Temple and Schur bounds for Cu₅ as an edge-capped cubane

All 5 sites are Cu²⁺ (s = 1/2). H = Σ J Sᵢ·Sⱼ over 8 bonds (model values, cm⁻¹):
J = 100 on 1–3, 2–3, 2–4
J = 80 on 1–4
J = 34 on 1–2
J = 30 on 3–4
J = −10 on 1–5, 2–5
Bound E(S), the lowest energy of total spin S, and find the ground state's spin.

Bounds are rounded outwards (lower ones down, upper ones up), and the terms of Schur's sum are rounded up. Errors and differences come from the printed numbers.

With S(…) summing spins, H is H₀ = 34 S₁·S₂ + 30 S₃·S₄ + 100 S(1,2)·S(3,4) − 10 S(1,2,3,4)·S₅ plus V = −20 S₁·S₄ + 10 S₃·S₅ + 10 S₄·S₅. If S(1,2), S(3,4) and S(1,2,3,4) have spins a, b and c, H₀ has Kambe's levels ε = −33 a(a+1) − 35 b(b+1) + 55 c(c+1) − 5 S(S+1) − 44.25. Piece by piece,
  10 S₅·S(3,4) ≥ −10×(1/2)×(1 + 1) = −10
  −20 S₁·S₄ ≥ −20×(1/2)×(1/2) = −5
So V ≥ −10 − 5 = −15.

By Weyl, a sector's nth level is at least its nth ε − 15; ρ is this bound for n = 2. Its first Kambe state has ⟨H⟩ = η ≥ E, where each bond of V adds J × projection factors × the dot product of the groups it joins. V's squared elements w to other states follow from 6j symbols, and only nonzero ones are listed. Temple gives E ≥ η − Σw/(ρ − η) if η < ρ. The Schur complement gives E ≥ L if L < ρ and Σ w/(ε − 15 − L) ≤ η − L.

S = 1/2, 5 multiplets: (a, b, c) = (1, 1, 0) at ε = −184, (1, 1, 1) at −74, (0, 0, 0) at −48, (0, 1, 1) at −8, …
  η = −184 − 20×(1/2)×(1/2)×(−2) + 0 + 0 = −174, and ρ = −89.
  To (1, 1, 1) at −74: w = (10 + 10)²×1/8 = 50
  To (0, 0, 0) at −48: w = 20²×3/16 = 75
  Temple: E ≥ −174 − 125/85 ≥ −175.48.
  Schur: L = −175.25 works, as 50/86.25 + 75/112.25 ≤ 0.58 + 0.669 = 1.249 ≤ 1.25.

S = 3/2, 4 multiplets: (a, b, c) = (1, 1, 1) at ε = −89, (0, 1, 1) at −23, (1, 0, 1) at −19, (1, 1, 2) at 131.
  η = −89 − 20×(1/2)×(1/2)×(−1) + 10×(1/4)×(1/2) + 10×(1/4)×(1/2) = −81.5, and ρ = −38.
  To (0, 1, 1) at −23: w = 20²×1/8 = 50
  To (1, 0, 1) at −19: w = (−2×20 − 10 + 10)²×1/32 = 50
  To (1, 1, 2) at 131: w = (10 + 10)²×5/64 = 31.25
  Temple: E ≥ −81.5 − 131.25/43.5 ≥ −84.52.
  Schur: L = −83.76 works, as 50/45.76 + 50/49.76 + 31.25/199.76 ≤ 1.093 + 1.005 + 0.157 = 2.255 ≤ 2.26.

Diagonalization certifies −175.08768 ≤ E(1/2) ≤ −175.08767. Errors from that upper end, relative to η − E ≈ −174 + 175.08767 = 1.08767, with Schur and Ritz keeping the lowest Kambe states exactly:
  Weyl: ≥ −199 (2198%)
  Temple: ≥ −175.48 (36%)
  1 state: ≥ −175.25 (15%), ≤ −174 (100%)
  2 states: ≥ −175.167 (7.3%), ≤ −174.49 (55%)
  3 states: ≥ −175.08796 (0.027%), ≤ −175.0847 (0.27%)
  4 states: ≥ −175.08781 (0.013%), ≤ −175.0863 (0.13%)
With the true second level, about −74.98, in place of ρ, Temple's formula would give −174 − 125/99.02 ≈ −175.26, an error of 16%.

For other spins Weyl gives E(5/2) ≥ 91 from (1, 1, 2). So S = 1/2 is lowest, by between −83.76 + 175.08767 = 91.32767 and −81.5 + 175.08768 = 93.58768 cm⁻¹.